Exactly solvable pieces for the spin-1 Heisenberg model on the pendant-spin trellis lattice, J = (1, 1, 1, 1)

Spins 1 sit on the infinite trellis lattice with one extra site hanging from every site. Its 2D cell has four sites (A1, A2, B1, B2), and A1(1,0) is A1 shifted by (1,0) cells. Each cell's seven bonds form four symmetry classes:
class 1, J₁ = 1: A1–A1(1,0), A2–A2(1,0) (making chains)
class 2, J₂ = 1: A1–A2, A1–A2(1,0) (making chains)
class 3, J₃ = 1: A1–A2(0,1) (making dimers)
class 4, J₄ = 1: A1–B2, A2–B1 (to the pendant sites, making dimers)
H = Σ J Sᵢ·Sⱼ counts each bond once, with ħ = 1. Bound the ground-state energy per site, e.

Decimal bounds are rounded outwards (lower ones down, upper ones up). Gaps and percentages come from the printed numbers.

Let cₖ be the mean of ⟨S·S⟩ over class k. The classes have 1/2, 1/2, 1/4 and 1/2 bonds per site, so e = (1/2)c₁ + (1/2)c₂ + (1/4)c₃ + (1/2)c₄. An operator inequality on a small piece, averaged over its symmetry copies, constrains c₁, c₂, c₃ and c₄ in any state. Minimizing e under such constraints gives a lower bound. A piece's sites are numbered as listed, and a sum of spins shares its letter with its quantum number.

Single bonds allow −2 ≤ c₁, c₂, c₃, c₄ ≤ 1, so e ≥ −7/2, with the optimum c = (−2, −2, −2, −2).

Stars.
(a) On the three-arm star {A1, B2, A1(1,0), A1(−1,0)}, K = S₂+S₃+S₄ and T = S₁+K give S₁·K = (1/2)T(T+1) − (1/2)K(K+1) − 1, with minimum −4 at (K, T) = (3, 2) (next −3 at (2, 1), then −2 at (1, 0)). Its bonds 1–3, 1–4 (class 1) and 1–2 (class 4) give 2c₁ + c₄ ≥ −4, which the last optimum's −6 violates.
(b) On the four-arm star {A1, A2, B2, A2(1,0), A2(0,1)}, K = S₂+S₃+S₄+S₅ and T = S₁+K give S₁·K = (1/2)T(T+1) − (1/2)K(K+1) − 1, with minimum −5 at (K, T) = (4, 3) (next −4 at (3, 2), then −3 at (2, 1)). Its bonds 1–2, 1–4 (class 2), 1–5 (class 3) and 1–3 (class 4) give 2c₂ + c₃ + c₄ ≥ −5, which the last optimum's −8 violates.
By (a) and (b), e = (1/4)(2c₁ + c₄) + (1/4)(2c₂ + c₃ + c₄) ≥ −1 − 5/4 = −9/4, now at c = (−1, −1, −1, −2).

Simplices gain nothing, as c = (−1, −1, −1, −2) still satisfies the one inequality kept for these pieces: c₁ + 2c₂ ≥ −3, from equal weights on the triangle {A1, A2, A2(1,0)}.

Complete multipartite pieces gain nothing, as c = (−1, −1, −1, −2) still satisfies both inequalities kept for these pieces: 2c₁ + 2c₂ ≥ −6, from equal weights on the square {A1, A2, A1(−1,0), A2(1,0)} (opposite corners first); and 2c₁ + 2c₃ ≥ −6, from equal weights on the square {A1, A2(1,1), A1(1,0), A2(0,1)} (opposite corners first).

Pieces with weighted inner bonds.
(c) On the tailed triangle {A1, B2, A2, A1(−1,0)}, K = S₃+S₄, L = S₂+K and T = S₁+L give 2S₁·L + S₃·S₄ = T(T+1) − L(L+1) + (1/2)K(K+1) − 4, with minimum −7 at (K, L, T) = (1, 2, 1) and (2, 3, 2) (next −6 at (0, 1, 0)). Its bonds 1–4 (class 1), 1–3, 3–4 (class 2) and 1–2 (class 4), counted with their weights, give 2c₁ + 3c₂ + 2c₄ ≥ −7, which the last optimum's −9 violates.
(d) On the 5-site piece {A1, B2, A2(0,1), A2, A1(−1,0)}, K = S₄+S₅, L = S₂+S₃+K and T = S₁+L give 2S₁·L + S₄·S₅ = T(T+1) − L(L+1) + (1/2)K(K+1) − 4, with minimum −9 at (K, L, T) = (1, 3, 2) and (2, 4, 3) (next −8 at (0, 2, 1)). Its bonds 1–5 (class 1), 1–4, 4–5 (class 2), 1–3 (class 3) and 1–2 (class 4), counted with their weights, give 2c₁ + 3c₂ + 2c₃ + 2c₄ ≥ −9, which the last optimum's −11 violates.
The new optimum also rests on pieces of an earlier kind.
(e) On the two-arm star {A1, B2, A2(0,1)}, K = S₂+S₃ and T = S₁+K give S₁·K = (1/2)T(T+1) − (1/2)K(K+1) − 1, with minimum −3 at (K, T) = (2, 1) (next −2 at (1, 0), then −1 at (1, 1) and (2, 2)). Its bonds 1–3 (class 3) and 1–2 (class 4) give c₃ + c₄ ≥ −3, which the last optimum's −3 just meets.
(f) The four-arm star {A1, B2, A1(1,0), A1(−1,0), A2(0,1)} has the levels of (b). Its bonds 1–3, 1–4 (class 1), 1–5 (class 3) and 1–2 (class 4) give 2c₁ + c₃ + c₄ ≥ −5, which the last optimum's −5 just meets.
By (e), (f), (c) and (d), e = (1/12)(c₃ + c₄) + (1/12)(2c₁ + c₃ + c₄) + (1/8)(2c₁ + 3c₂ + 2c₄) + (1/24)(2c₁ + 3c₂ + 2c₃ + 2c₄) ≥ −1/4 − 5/12 − 7/8 − 3/8 = −23/12, now at c = (−1, −1/3, −1, −2).

Trial states give upper bounds.
Point the spins in a plane, with A1 at 0°, A2 at 105°, B1 at 285°, B2 at 180°, and turn them by 150° and 75° per cell along the two axes. Then c₁ = cos 150°, c₂ = cos 105°, c₃ = cos 180° and c₄ = cos 180°, so e ≤ −1.3124.
Put A2 and B2 down and A1 and B1 up, reversing with each step along the first axis. Then 2 of 2, 1 of 2, 1 of 1 and 2 of 2 bonds are antiparallel, so c = (−1, 0, −1, −1) and e ≤ −5/4 = −1.25.
On each antiparallel bond, with i up and j down, now apply exp(−2iθ SˣᵢSʸⱼ), and write s = sin θ, u = cos θ. These gates commute, and a partner of spin S shortens a site's mean spin by u^(2S). Summing 2S over a site's partners gives m = 10 (A1, A2) and 2 (B1, B2). With g = uᵐ⁻¹, a gated bond's ⟨S·S⟩ is multiplied by gᵢgⱼ + s(gᵢ + gⱼ), and any other's by u^(2S) for each partner that its ends don't share:
  c₁ = −u¹⁸ − 2su⁹
  c₂ = (1/2)u¹² − (1/2)u¹⁸ − su⁹
  c₃ = −u¹⁸ − 2su⁹
  c₄ = −u¹⁰ − su − su⁹
At s = 0.14, c ≈ (−1.09295, −0.10247, −1.09295, −1.17246) and e ≤ −1.4571.

Each row keeps the pieces above it, except in the last column. Gaps run from the exact fractions above to the −1.4571 of the gated state, relative to its magnitude.
pieces added | inequalities kept for these pieces (the strongest for each left side) | e ≥ | gap | e ≥ from these and single bonds
single bonds | 8 | −3.5000 | 140% | −3.5000
stars | 28 | −2.2500 | 54% | −2.2500
simplices | 1 | −2.2500 | 54% | −2.7500
complete multipartite pieces | 2 | −2.2500 | 54% | −3.0000
pieces with weighted inner bonds | 98 | −1.9167 | 32% | −1.9375
The last column also rests on:
  4c₁ + 3c₂ + 2c₄ ≥ −9, from weights 2 (1–2, 1–3, 1–4, 1–5) and 1 (4–5) on the 5-site piece {A1, B2, A1(1,0), A2, A1(−1,0)}
  3c₁ + 2c₂ + c₃ + c₄ ≥ −7, from weights 1 (1–2, 1–3, 1–4, 1–5, 1–6, 1–7, 6–7) on the 7-site piece {A1, B2, A1(1,0), A1(−1,0), A2(0,1), A2, A2(1,0)}
  for simplices, e = (1/4)c₁ + (1/4)c₃ + (1/2)c₄ + (1/4)(c₁ + 2c₂) ≥ −1/2 − 1/2 − 1 − 3/4 = −11/4
  for complete multipartite pieces, e = (1/4)c₃ + (1/2)c₄ + (1/4)(2c₁ + 2c₂) ≥ −1/2 − 1 − 3/2 = −3
  for pieces with weighted inner bonds, e = (3/16)c₄ + (1/32)(4c₁ + 3c₂ + 2c₄) + (3/32)(2c₁ + 3c₂ + 2c₃ + 2c₄) + (1/16)(3c₁ + 2c₂ + c₃ + c₄) ≥ −3/8 − 9/32 − 27/32 − 7/16 = −31/16
Of the inequalities kept in all rows together, 118 aren't printed above, as no bound in the table needs them.

So −1.9167 ≤ e ≤ −1.4571. The gated state leaves slack 0.7346 in (e), 0.5487 in (f), 2.1618 in (c) and 1.9759 in (d). Multiplied by 1/12, 1/12, 1/8 and 1/24, that is 13%, 10%, 59% and 18% of the gap of 0.4596. With e ≤ −1.4571, single bonds and the lettered inequalities force c₁ ≤ 0.586; c₂ ≤ 0.586; c₃ ≤ 0.839.